Which orbitals need the T2′ condition: [H₂P···H···H]⁺ with H1 2.09 Å from P and 0.82 Å from H5 (singlet), in 6-31G*

The reacting complex [H₂P···H···H]⁺, with H1 2.09 Å from P and 0.82 Å from H5, in a straight line. Its nuclei are fixed at these points, in Å:
H1 1.835 −0.005 0
P −0.252 −0.114 0
H3 −0.357 0.841 1
H4 −0.357 0.841 −1
H5 2.654 0.038 0
We keep 8 electrons in 21 localized RHF/6-31G* orbitals, and freeze 10 core electrons. Filled in Hartree–Fock: 1 = σ(H1–H5), 2 = sp(P), 3 = σ(P–H3), 4 = σ(P–H4). Empty: 5 = σ*(H1–H5), 6 = p(P), 7 = σ*(P–H3), 8 = σ*(P–H4). Outer (empty, and beyond the valence shells): 9 = s on H1; 10–18 = s, px, py, pz, dxy, dyz, dz², dxz, dx²−y² on P; 19 = s on H3; 20 = s on H4; 21 = s on H5.

H is the Hamiltonian in these orbitals, defined by its integrals rounded to doubles, and E₀ is its lowest singlet energy, in this finite basis and not the continuum. Energies are in millihartree, measured from the Hartree–Fock energy, rounded to −342.63490 hartree. Hartree–Fock means the solution that our iterations reach, which need not be the lowest. Bounds are proved, rounding errors included, and other numbers are only computed. The bounds are rounded outwards, and the windows between them come from the printed numbers, as do percentages. A solve can stop short of its optimum, usually by under 0.1 millihartree, so two solves of the same program can differ slightly.

A lower bound L comes from a semidefinite program that writes H − L as a sum of squares, plus terms that vanish at this electron number and spin. The P, Q and G conditions supply the squares O†O in which O is a sum of terms a_p a_q (P), of terms a†_p a†_q (Q), or of terms a†_p a_q and a constant (G). The T2′ condition supplies (C + u)†(C + u) + (C + v)(C + v)†, whose three-body parts cancel. Here C is a sum of cubic terms a†_p a_q a_r, and u and v are sums of single annihilators. We use the doublet part of T2′, in which C has spin ½ and is a sum of terms E_pq a_r, where E_pq = a†_p↑ a_q↑ + a†_p↓ a_q↓. The dual program minimizes the energy over one- and two-electron density matrices that give the vanishing terms a zero mean and no allowed square a negative one. No real state need have these relaxed density matrices. A square's mean is a quadratic form in its coefficients, so each condition says that this form's matrix has no negative eigenvalue. To write it, we normal-order the terms with respect to Hartree–Fock, and count distinct products of spin-orbital operators as orthonormal.

An upper bound comes from a trial state, for which we try two or more choices of orbitals and starting point, suggested by a rough solve with T2′, and keep the most promising. Apart from the bound, we compute the state's second-order perturbation correction, from a random sample of its terms if there are too many to sum.

A selected-CI trial state of about 1 million determinants in localized orbitals gives E₀ ≤ −136.6, and second-order perturbation theory would lower its energy by 0.03. P, Q and G give E₀ ≥ −164.0, so the window between the bounds is 27.4 wide.

The whole T2′ matrix has rows for 21³ = 9261 index triples pqr. It gives E₀ ≥ −137.6, a window of 1.0. To see which orbitals it needs, we now allow only the triples with at least two indices in a set A, and let u and v range over all orbitals. Each round tries adding each group of orbitals to A, and also loosening the rule so that a triple needs one index fewer in A, and keeps the change that gains most per new triple. Where two tries are the same up to symmetry, we may solve just one. We stop once we have 94% of the whole matrix's gain or 70% of its triples, or when only one group is left. A group's change in occupation is the sum of |occupation − Hartree–Fock occupation| over its orbitals.
group | orbitals | change in occupation in the trial state | in the relaxed density matrices of P, Q and G
σ(H1–H5) | 1, 5 | 0.070 | 0.090
sp(P) | 2 | 0.082 | 0.122
σ(P–H3) | 3, 7 | 0.068 | 0.091
σ(P–H4) | 4, 8 | 0.068 | 0.091
p(P) | 6 | 0.054 | 0.098
outer(H1) | 9 | 0.003 | 0.003
outer s(P) | 10 | 0.003 | 0.004
outer p(P) | 11–13 | 0.011 | 0.014
outer d(P) | 14–18 | 0.034 | 0.046
outer(H3) | 19 | 0.002 | 0.002
outer(H4) | 20 | 0.002 | 0.002
outer(H5) | 21 | 0.002 | 0.002

Before trying a change, we find the lowest and the fifth-lowest eigenvalue of the enlarged T2′ matrix at the present relaxed density matrices, in thousandths. A negative eigenvalue is a violation, and any above −0.05 is shown as 0. We also find the excess pair energy: how much lower the relaxed density matrices put the mean of H's double excitations ij → ab, from occupied to empty orbitals, than the trial state does. It counts the excitations whose four indices would contain an allowed triple for the first time. We leave it out where it is negligible for every change, and altogether if the relaxed one-electron density matrix, with either none or all of the triples, is far from the trial state's.

Round 1, with A empty.
change | new triples | lowest eigenvalue | fifth | excess pair energy
σ(H1–H5) | 236 | −2.3 | −0.8 | 2.3
sp(P) | 61 | 0 | 0 | 6.2
σ(P–H3) | 236 | −2.4 | −0.2 | 6.0
σ(P–H4) | 236 | −2.4 | −0.2 | 6.0
p(P) | 61 | 0 | 0 | 2.4
outer(H1) | 61 | 0 | 0 | 0.1
outer s(P) | 61 | 0 | 0 | 0.1
outer p(P) | 513 | 0 | 0 | 0.2
outer d(P) | 1325 | −1.0 | −0.7 | 6.5
outer(H3) | 61 | 0 | 0 | 0.2
outer(H4) | 61 | 0 | 0 | 0.2
outer(H5) | 61 | 0 | 0 | 0.1
Gains (here and below, from the unrounded bounds), largest first: outer d(P) 0.36, σ(H1–H5) 0.16, σ(P–H3) 0.13, σ(P–H4) 0.13, sp(P) 0.00, p(P) 0.00, outer(H1) 0.00, outer s(P) 0.00, outer p(P) 0.00, outer(H3) 0.00, outer(H4) 0.00, outer(H5) 0.00.
We add σ(H1–H5), which allows 2³ + 3·2²·19 = 236 triples and gives E₀ ≥ −163.8, a window of 27.2.

Round 2, with A = {1, 5}.
change | new triples | lowest eigenvalue | fifth | excess pair energy
sp(P) | 277 | −3.5 | −1.9 | 7.4
σ(P–H3) | 644 | −5.3 | −3.0 | 6.7
σ(P–H4) | 644 | −5.3 | −3.0 | 6.7
p(P) | 277 | −4.6 | −1.5 | 2.5
outer(H1) | 277 | −0.9 | −0.1 | 0.0
outer s(P) | 277 | −0.5 | −0.1 | 0.1
outer p(P) | 1089 | −1.0 | −0.4 | 0.6
outer d(P) | 2165 | −3.7 | −1.9 | 7.6
outer(H3) | 277 | −0.2 | −0.1 | 0.2
outer(H4) | 277 | −0.2 | −0.1 | 0.2
outer(H5) | 277 | −0.7 | −0.1 | 0.0
looser rule | 2166 | −10.8 | −5.6 | 2.6
Gains, largest first: looser rule 2.9, outer d(P) 1.4, σ(P–H3) 0.90, σ(P–H4) 0.90, sp(P) 0.71, p(P) 0.60, outer p(P) 0.19, outer(H1) 0.16, outer(H5) 0.15, outer s(P) 0.07, outer(H3) 0.03, outer(H4) 0.03.
We add sp(P), which allows 3³ + 3·3²·18 = 513 triples and gives E₀ ≥ −163.1, a window of 26.5.

Round 3, with A = {1, 2, 5}.
change | new triples | lowest eigenvalue | fifth | excess pair energy
σ(P–H3) | 812 | −7.4 | −4.6 | 7.5
σ(P–H4) | 812 | −7.4 | −4.6 | 7.5
p(P) | 367 | −3.9 | −1.5 | 1.5
outer(H1) | 367 | −0.9 | −0.2 | 0.0
outer s(P) | 367 | −0.5 | −0.2 | 0.2
outer p(P) | 1323 | −1.1 | −0.5 | 0.3
outer d(P) | 2495 | −4.2 | −2.4 | 6.4
outer(H3) | 367 | −0.3 | −0.1 | 0.2
outer(H4) | 367 | −0.3 | −0.1 | 0.2
outer(H5) | 367 | −0.8 | −0.2 | 0.0
looser rule | 2916 | −14.8 | −5.9 | 3.2
Gains, largest first: looser rule 7.1, σ(P–H3) 3.6, σ(P–H4) 3.6, outer d(P) 3.3, p(P) 0.84, outer p(P) 0.43, outer(H5) 0.33, outer(H1) 0.32, outer s(P) 0.14, outer(H3) 0.05, outer(H4) 0.05.
We add σ(P–H3), which allows 5³ + 3·5²·16 = 1325 triples and gives E₀ ≥ −159.6, a window of 23.0.

Round 4, with A = {1–3, 5, 7}.
change | new triples | lowest eigenvalue | fifth | excess pair energy
σ(P–H4) | 1076 | −8.1 | −5.7 | 8.2
p(P) | 511 | −4.9 | −2.0 | 1.3
outer(H1) | 511 | −1.0 | −0.2 | 0.1
outer s(P) | 511 | −0.5 | −0.2 | 0.1
outer p(P) | 1683 | −1.6 | −0.8 | 0.4
outer d(P) | 2975 | −7.1 | −3.0 | 5.3
outer(H3) | 511 | −0.6 | −0.2 | 0.0
outer(H4) | 511 | −0.6 | −0.3 | 0.2
outer(H5) | 511 | −0.8 | −0.2 | 0.0
looser rule | 3840 | −14.9 | −5.4 | 4.2
Gains, largest first: looser rule 14.5, σ(P–H4) 11.8, outer d(P) 8.7, p(P) 2.8, outer p(P) 1.7, outer(H1) 0.47, outer(H5) 0.40, outer s(P) 0.36, outer(H3) 0.35, outer(H4) 0.35.
We add σ(P–H4), which allows 7³ + 3·7²·14 = 2401 triples and gives E₀ ≥ −147.7, a window of 11.1.

Round 5, with A = {1–5, 7, 8}.
change | new triples | lowest eigenvalue | fifth
p(P) | 607 | −5.4 | −1.6
outer(H1) | 607 | −0.9 | −0.2
outer s(P) | 607 | −0.4 | −0.2
outer p(P) | 1899 | −1.5 | −0.7
outer d(P) | 3215 | −5.1 | −1.9
outer(H3) | 607 | −0.5 | −0.2
outer(H4) | 607 | −0.5 | −0.2
outer(H5) | 607 | −0.7 | −0.2
looser rule | 4116 | −8.7 | −2.2
Gains, largest first: looser rule 9.5, outer d(P) 6.5, p(P) 5.0, outer p(P) 2.6, outer(H1) 0.59, outer s(P) 0.53, outer(H5) 0.47, outer(H3) 0.43, outer(H4) 0.43.
We add p(P), which allows 8³ + 3·8²·13 = 3008 triples and gives E₀ ≥ −142.7, a window of 6.1.

Round 6, with A = {1–8}.
change | new triples | lowest eigenvalue | fifth
outer(H1) | 637 | −0.7 | −0.2
outer s(P) | 637 | −0.6 | −0.2
outer p(P) | 1953 | −1.4 | −0.4
outer d(P) | 3245 | −2.2 | −0.7
outer(H3) | 637 | −0.8 | −0.1
outer(H4) | 637 | −0.8 | −0.1
outer(H5) | 637 | −0.6 | −0.2
looser rule | 4056 | −3.1 | −0.9
Gains, largest first: looser rule 4.9, outer d(P) 3.3, outer p(P) 2.1, outer s(P) 0.77, outer(H1) 0.66, outer(H3) 0.61, outer(H4) 0.61, outer(H5) 0.52.
We add outer s(P), which allows 9³ + 3·9²·12 = 3645 triples and gives E₀ ≥ −141.9, a window of 5.3.

Round 7, with A = {1–8, 10}.
change | new triples | lowest eigenvalue | fifth
outer(H1) | 655 | −0.6 | −0.2
outer p(P) | 1971 | −1.0 | −0.3
outer d(P) | 3215 | −2.1 | −0.6
outer(H3) | 655 | −0.7 | −0.1
outer(H4) | 655 | −0.7 | −0.1
outer(H5) | 655 | −0.6 | −0.1
looser rule | 3888 | −2.5 | −0.8
Gains, largest first: looser rule 4.1, outer d(P) 3.1, outer p(P) 1.7, outer(H1) 0.61, outer(H3) 0.52, outer(H4) 0.52, outer(H5) 0.51.
We loosen the rule to at least one index in A, which allows 21³ − 12³ = 7533 triples and gives E₀ ≥ −137.8, a window of 1.2.

So 81% of the triples gain 26.2 of the possible 26.4, or 99%.